O(2) quantum rotors on the star lattice

Each site of the infinite star lattice (the 3.12.12 tiling, whose triangles are joined by link bonds) has a unit vector n with 2 components, whose squared angular momentum L² has levels l². A site has 2 triangle bonds and 1 link bond.
H = ½ Σ L_i² − (1/8) Σ_triangle n_i·n_j − 0.0125 Σ_link n_i·n_j.
Bound the ground-state energy per site, e.

Bounds are rounded outwards (lower ones down, upper ones up). Gaps come from the printed bounds.

Write the coupling as −0.13125n·γn, where the matrix γ has 10/21 on triangle bonds and 1/21 on link bonds. Then −1 ≤ γ ≤ 1, and dropping L² gives e ≥ −0.13125. Next give each bond the share |γ_ij| of its ends' kinetic energy. Its ground state is rotation invariant, and there it is |γ_ij| times the pendulum L² − 0.2625 cos θ, with cos θ = n_i·n_j, which is tridiagonal on the zonal harmonics C_l, since cos θ C_l = ½(C_(l+1) + C_|l−1|). Its off-diagonal entries are negative, so putting any positive numbers in place of the C_l bounds it by the least ratio of a row's value to its C_l. Successive ratios C_l/C_(l−1) = 0.128, 0.0337, 1, 1, … give at least −0.0336. The shares add up to ½ per site, so e ≥ −0.0168.

Completing a square gives L_i² ≥ div F_i − F_i² for any tangent field F_i. For a matrix B = b(γ), let F_i be the part of (Bn)_i tangent to the sphere, and s = n_i·(Bn)_i. Then L_i² ≥ B_ii − s + s² − (Bn)_i², and s² − s ≥ −1/4. What is left of H is a quadratic form in unit vectors, which its extreme eigenvalue bounds, so
e ≥ ½ tr b − 1/8 − ½ max(b² + 0.2625γ),
with the trace taken per site and the maximum over −1 ≤ γ ≤ 1. Closed walks, with steps u = 10/21 and v = 1/21, give tr γ² = 2u² + v² = 67/147, tr γ³ = 2u³ = 2000/9261, tr γ⁴ = 6u⁴ + 8u²v² + v⁴ ≈ 0.313, tr γ⁵ = 10u⁵ + 10u³v² ≈ 0.247 and tr γ⁶ = 22u⁶ + 48u⁴v² + 18u²v⁴ + v⁶ ≈ 0.262, while tr γ = 0.
b = 0.586 − 0.224γ has tr b = 0.586 and b² + 0.2625γ = 0.343396 − 0.000028γ + 0.050176γ² ≤ 0.3936, so e ≥ −0.0288.
b = 0.595 − 0.235γ − 0.049γ² has tr b ≈ 0.57267 and b² + 0.2625γ = 0.354025 − 0.01715γ − 0.003085γ² + 0.02303γ³ + 0.002401γ⁴ ≤ 0.3593, so e ≥ −0.0184.
b = 0.597 − 0.226γ − 0.049γ² − 0.013γ³ has tr b ≈ 0.57186 and b² + 0.2625γ = 0.356409 − 0.007344γ − 0.00743γ² + 0.006626γ³ + 0.008277γ⁴ + 0.001274γ⁵ + 0.000169γ⁶ ≤ 0.358, so e ≥ −0.0181.
The spherical model's b = √(0.3543 − 0.2625γ) has tr b ≥ 0.56902 by Gauss quadrature, so e ≥ −0.0177.

From above, independent rotors with |ψ|² = exp(κ cos θ) have ⟨cos θ⟩ = m(κ) = I₁(κ)/I₀(κ) and energy (1/8)κm − 0.13125m². No κ that was tried goes below 0. Let h = 0.2625γn. The Jastrow state |ψ|² = exp(½β Σ n·h) has, by parts, the energy ((1/8)β − ½)⟨n·h⟩. Take β = 1.9. Given the neighbours, n·h has the mean |h|m(β|h|). As m(x)/x falls, |h| ≤ 0.2625, and ⟨h²⟩ ≥ 201/6400 by Griffiths' inequality, ⟨n·h⟩ ≥ (67/560)m(0.49875) ≥ 0.02894, and e ≤ −0.0075.

The table collects the lower bounds, by the degree of b. Gaps to −0.0075 are relative to the best trial state's |e|, 0.0075.
method | e ≥ | gap | seconds
single bonds | −0.0168 | 124% | –
degree 1 | −0.0288 | 284% | 0.007
degree 2 | −0.0184 | 145% | 0.01
degree 3 | −0.0181 | 141% | 0.01
degree 5 | −0.0177 | 136% | 0.02
degree 8 | −0.0177 | 136% | 0.08
square root | −0.0177 | 136% | 0.1
So −0.0168 ≤ e ≤ −0.0075. Second-order perturbation theory gives −(1/64 + 1/2 × 1/6400)/2 ≈ −0.0079, which isn't excluded. Spin waves give −0.13125 + 1/2 × 0.450 ≈ 0.09, above a trial state.

With the coupling scaled, and the better lower bound's gap relative to the size of the upper bound:
factor | e ≥ (bonds) | e ≥ (square root) | e ≤ | state | gap
1/8 | −0.000270 | −0.000254 | −0.000122 | Jastrow | 108%
1/4 | −0.00108 | −0.00104 | −0.00048 | Jastrow | 117%
1/2 | −0.00428 | −0.00432 | −0.00194 | Jastrow | 121%
2 | −0.0623 | −0.0645 | −0.0280 | Jastrow | 123%
4 | −0.205 | −0.200 | −0.091 | Jastrow | 120%
16 | −1.411 | −1.326 | −1.135 | product | 17%